Bose–Hubbard model on the edge-centred diamond lattice at filling 1

Each site of the infinite edge-centred diamond lattice (a B site divides each bond of a diamond lattice of A sites) holds any number of bosons, n = b†b. An A site (1/3 of all) has 4 neighbours, and a B site has 2 neighbours.
H = −Σ_⟨ij⟩ K_ij + Σ u_i, with K_ij = b_i†b_j + h.c. and u = 5n(n − 1).
Bound e, the lowest energy per site at mean density ⟨n⟩ = 1.

Bounds and percentage ranges are rounded outwards (lower ends down, upper ends up). Gaps and other percentages come from the printed numbers.

Anderson's bound writes H as a sum of overlapping cluster Hamiltonians h, each at least its lowest level. A chemical potential handles the density: replacing u by v = u − 5n shifts e by −5. Each h conserves N = Σ n, so small N can be diagonalized (levels at or near the minimum are rounded down, to certified floors). For the tail of large N, h is bounded by a sum of one-site floors, since ±K_ij ≤ n_i + n_j.
A bond, from A to B, has h = −K₁₂ + ¼v₁ + ½v₂. On |0, 2⟩, |1, 1⟩, |2, 0⟩ it is [0, −√2, 0; −√2, −15/4, −√2; 0, −√2, 0]. For N = 0…3 the lowest levels are 0, −3.054, −4.6165, −4.302. For whole n the floor is 1.25n² − 3.5n ≥ 2n − 6 on A and 2.5n² − 6n ≥ 2n − 6 on B, so h ≥ 2N − 12, which is at least −4 from N = 4 on. So e ≥ 5 + 4/3 × (−4.6165) ≥ −1.156.

For the star of bonds around an A site, let h be 0.94u − 2.26n at the centre, plus the mean of 1.5u − 2.16n − 3.4K over its 4 neighbours. For N = 0…7 the lowest levels are 0, −3.305, −4.769, −5.764, −6.335, −6.3508, −4.789, −2.451. For whole n the floor is 4.7n² − 10.36n ≥ 3n − 8.66 on the centre and 1.875n² − 3.265n ≥ 3n − 5.03 on each of 4 tips, so h ≥ 3N − 28.78, which is at least −4.78 from N = 8 on.
For the star of bonds around a B site, let h be 0.25u − 1.03n at the centre, plus the mean of 0.03u + 0.075n − 0.3K over its 2 neighbours. For N = 0…6 the lowest levels are 0, −1.071, −1.1212, −1.118, −1.029, −0.872, −0.638. For whole n the floor is 1.25n² − 2.58n ≥ 0.3n − 1.63 on the centre and 0.075n² − 0.1875n ≥ 0.3n − 0.7875 on each of 2 tips, so h ≥ 0.3N − 3.205, which is at least −1.105 from N = 7 on.
The stars add up to H with u replaced by u − 2.11n, so e ≥ 2.11 + 1/3 × (−6.3508) + 2/3 × (−1.1212) ≥ −0.755.

Trial states bound e from above. The best Gutzwiller product of one-site states that was found has probabilities P(0), P(1), … ≈ 0.126, 0.727, 0.142, 0.005, <0.001, … with |⟨b⟩| = 0.80 on A, and 0.093, 0.827, 0.079, 0.001, <0.001, … with |⟨b⟩| = 0.65 on B. From its unrounded amplitudes, on-site energy 1.0662 and hopping −1.4008 give e ≤ −0.334. Products of clusters of 2 and 1 sites, holding 1/4 of the bonds, give −0.374. Those of 4 sites, holding 9/16 of the bonds, give −0.432. A pair gas starts from n = 1 everywhere, with energy 0. Exciting a bond to (|2, 0⟩ + |0, 2⟩)/√2 costs Δ = 10, with matrix element τ = 2. Let ψ be the square root of a distribution that excites disjoint bonds with weight y² each, y = 0.17. As ψ ≥ 0 and no off-diagonal element of H is positive, other hops can be dropped, and a bond that is excited with probability w adds at most w(Δ − 2τ/y). The monomer–dimer recursion gives w ≥ 0.02530. With 4/3 bonds per site that adds at most −0.456, so e ≤ −0.456.

In the table, a cluster's bonds first have equal weights within a class, each with its share of its ends. Then each u, n and bond gets its own weight. The chemical potential is optimized for every entry. Sectors up to the listed N (lower for a row's smaller clusters) are certified one by one, on symmetric states, which hold the lowest level by Perron–Frobenius. A double star is a bond and every bond that touches it. An asterisk means that the tail's floor is reached, so a higher N could do better. Gaps from the reweighted bounds to −0.456 are relative to T = 0.794, the size of the retained hopping energy in the pair gas.
clusters | sites | N ≤ | states in the largest sector | e ≥ (equal) | e ≥ (reweighted) | gap | seconds
bonds | 2 | 24 | 25 | −1.156 | −1.156 | 88% | 0.06
stars | 5, 3 | 10 | 94 | −0.795 | −0.753 | 37% | 0.1
double stars | 6 | 18 | 7786 | −0.733 | −0.679* | 28% | 3

For the double stars, leaving the weights of n, of u or of the bonds unoptimized gives −0.703, −0.725 or −0.702. With all weights free, also making equivalent sites agree on every P(n) up to n = 4 gives −0.678. Thus −0.678 ≤ e ≤ −0.456, and the Gutzwiller bound is too high by 15% to 44% of T.

With the hopping scaled by s, using reweighted stars:
s | e ≥ | Gutzwiller e ≤ | its largest |⟨b⟩|
1/4 | −0.038 | 0.000 | 0
1/2 | −0.170 | 0.000 | 0
3/4 | −0.410 | −0.057 | 0.60
5/4 | −1.173 | −0.733 | 0.88
3/2 | −1.656 | −1.203 | 0.93
2 | −2.753 | −2.267 | 0.99
As e is concave in s, the true hopping energy at s = 1 is at least (−2.753 + 0.456)/1 = −2.297 and at most (−0.456 + 0.17)/0.5 = −0.572.